Bounds on ground-state correlations in the Hubbard model with exchange on the diamond chain at n = 1

Spin-½ electrons move on an infinite one-dimensional lattice with sites A, B and C in each cell. Each cell's bonds, with the far end's cell offset in brackets, are A–B, A–C, B–A(1), C–A(1). Coordination numbers are 4 for A, and 2 for B and C.

  H = Σ_bonds [−t T_ij + J S_i·S_j] + Σ_sites (U/2) q_i²,

with T_ij = Σ_σ (c†_iσ c_jσ + h.c.), q_i = n_i − 1 and S_i the spin at i. Here t = 1, J = 1 and U = 4. There is n = 1 electron per site, and e is the ground-state energy per site. What can be proved about ⟨q(B0)²⟩ and ⟨S(A0)·S(B0)⟩ and about other local means, in any ground state averaged over the translations and point symmetries of H? Sites are named by position, so B1 is site B of cell 1.

Bounds and proved ranges are rounded outwards (lower ends down, upper ends up). Percentages and ratios come from the printed numbers.

Averaging also over spin rotations and the particle–hole symmetry changes none of the means bounded here. The state's expectation values (moments) have the given density, and obey four more kinds of constraint. Minimizing and maximizing a mean over all symmetric moments that do so is a semidefinite program, whose dual certifies the range.

Positivity: ⟨O†O⟩ ≥ 0 for every O on one bond, and for all linear combinations of the following. Operators are taken from windows: those of radius 0 to 5, counted in bonds, around the site B0 hold 1, 3, 8, 10, 14 and 16 sites. The largest supplies c_i; b_i. That of radius 2 supplies S_i; {n_i, n_i²}; c_i c_i; c†_i c_j; c_i c_j; q_i c_j; S_i c_j; c†_i c_j c_j; S_i S_j; S_i c_l; q_i c_l. Here a pair i, j is a bond; l is two bonds from i; b_iσ = (2n_i,−σ − 1)c_iσ. Adjoints and all spin components are included. Positivity is also imposed for all O on the sites A0 B0 C0 A1. These involve 681 moments and give e ≥ −0.9943.

Energy: a ground state lies below every trial state. Uncorrelated sites, filled at random so as to minimize just the on-site terms, have energy 0. A Hartree–Fock state (local spins up to 0.44, a net spin of 0.17 per site) gives e ≤ −0.8221. Matrix-product states of bond dimension 16 and 40 give e ≤ −0.9663 and −0.9666, the last with Sᶻ = 1/2 per cell. So the moments' energy is held below −0.9666.

Stationarity: ⟨[H, O]⟩ = 0 for every number-conserving O. A search among O of low degree gave eleven independent equations with no new moments, raising the bound to −0.9941.

Stability: the state is a ground state of H − μN for some chemical potential μ, so ⟨O†[H − μN, O]⟩ ≥ 0. This is imposed for linear combinations of one-site operators from the window of radius 2. Particle–hole symmetry allows μ = 0, so they may add or remove particles. For Hermitian O it is the sum rule ⟨[O, [H, O]]⟩ ≥ 0:
  O = q(B0) gives 2⟨T(A0,B0)⟩ ≥ 0;
  O = Sᶻ(B0) gives 0.5⟨T(A0,B0)⟩ − (4/3)⟨S(A0)·S(B0)⟩ ≥ 0.

The table has the proved ranges as constraints are added, and then as some are weakened again.
constraints | ⟨q(B0)²⟩ | ⟨S(A0)·S(B0)⟩ | seconds
single bonds and energy | 0.0000 to 0.7650 | −0.750 to −0.074 | <0.1
positivity and energy | 0.0576 to 0.1491 | −0.324 to −0.244 | 4
+ stationarity | 0.0813 to 0.1259 | −0.307 to −0.254 | 4
+ stability | 0.0813 to 0.1259 | −0.307 to −0.254 | 5
all four, with the mean-field ceiling −0.8221 | 0.0584 to 0.2245 | −0.313 to −0.156 | 4
no energy ceiling | 0.0328 to 0.2748 | −0.313 to 0.070 | 4
no energy ceiling and no stability | 0.0000 to 1.0000 | −0.314 to 0.250 | 3
For ⟨q(B0)²⟩, stationarity narrows the range by 51%. With no ceiling it is 5.4 times as wide, and there stability cuts 76% of the range. For ⟨S(A0)·S(B0)⟩, stationarity narrows the range by 34%. With no ceiling it is 7.2 times as wide, and there stability cuts 32% of the range.

With all constraints, and P_ij = c†_i↑ c†_i↓ c_j↓ c_j↑ + h.c., the proved ranges are these, beside uncertified values.
mean | bonds apart | proved range | best trial state | mean field
⟨q(B0)²⟩ | 0 | 0.0813 to 0.1259 | 0.0959 | 0.1191
⟨q(A0)²⟩ | 0 | 0.150 to 0.222 | 0.173 | 0.222
⟨T(A0,B0)⟩ | 1 | 0.575 to 0.699 | 0.623 | 0.645
⟨S(A0)·S(B0)⟩ | 1 | −0.307 to −0.254 | −0.284 | −0.202
⟨S(A0)·S(A1)⟩ | 2 | 0.011 to 0.180 | 0.118 | 0.140
⟨S(B0)·S(C0)⟩ | 2 | 0.086 to 0.211 | 0.204 | 0.192
⟨S(B0)·S(B1)⟩ | 2 | 0.063 to 0.215 | 0.176 | 0.191
⟨q(A0) q(B0)⟩ | 1 | −0.056 to −0.029 | −0.041 | −0.052
⟨q(B0) q(C0)⟩ | 2 | −0.029 to 0.014 | −0.006 | −0.008
⟨q(B0) q(B1)⟩ | 2 | −0.041 to 0.037 | −0.002 | −0.001
⟨q(A0) q(A1)⟩ | 2 | −0.052 to 0.042 | −0.004 | −0.005
⟨P(A0,B0)⟩ | 1 | 0.031 to 0.053 | 0.041 | 0.052

The sign of the spin correlation is antiferromagnetic for ⟨S(A0)·S(B0)⟩, and ferromagnetic for ⟨S(A0)·S(A1)⟩, ⟨S(B0)·S(C0)⟩ and ⟨S(B0)·S(B1)⟩. The ranges prove, for instance, ⟨q(A0)²⟩ > ⟨q(B0)²⟩. They exclude the mean-field value of ⟨S(A0)·S(B0)⟩. The energy itself is known to 2.8% of the 0.9666 gained over the uncorrelated sites: −0.9941 ≤ e ≤ −0.9666.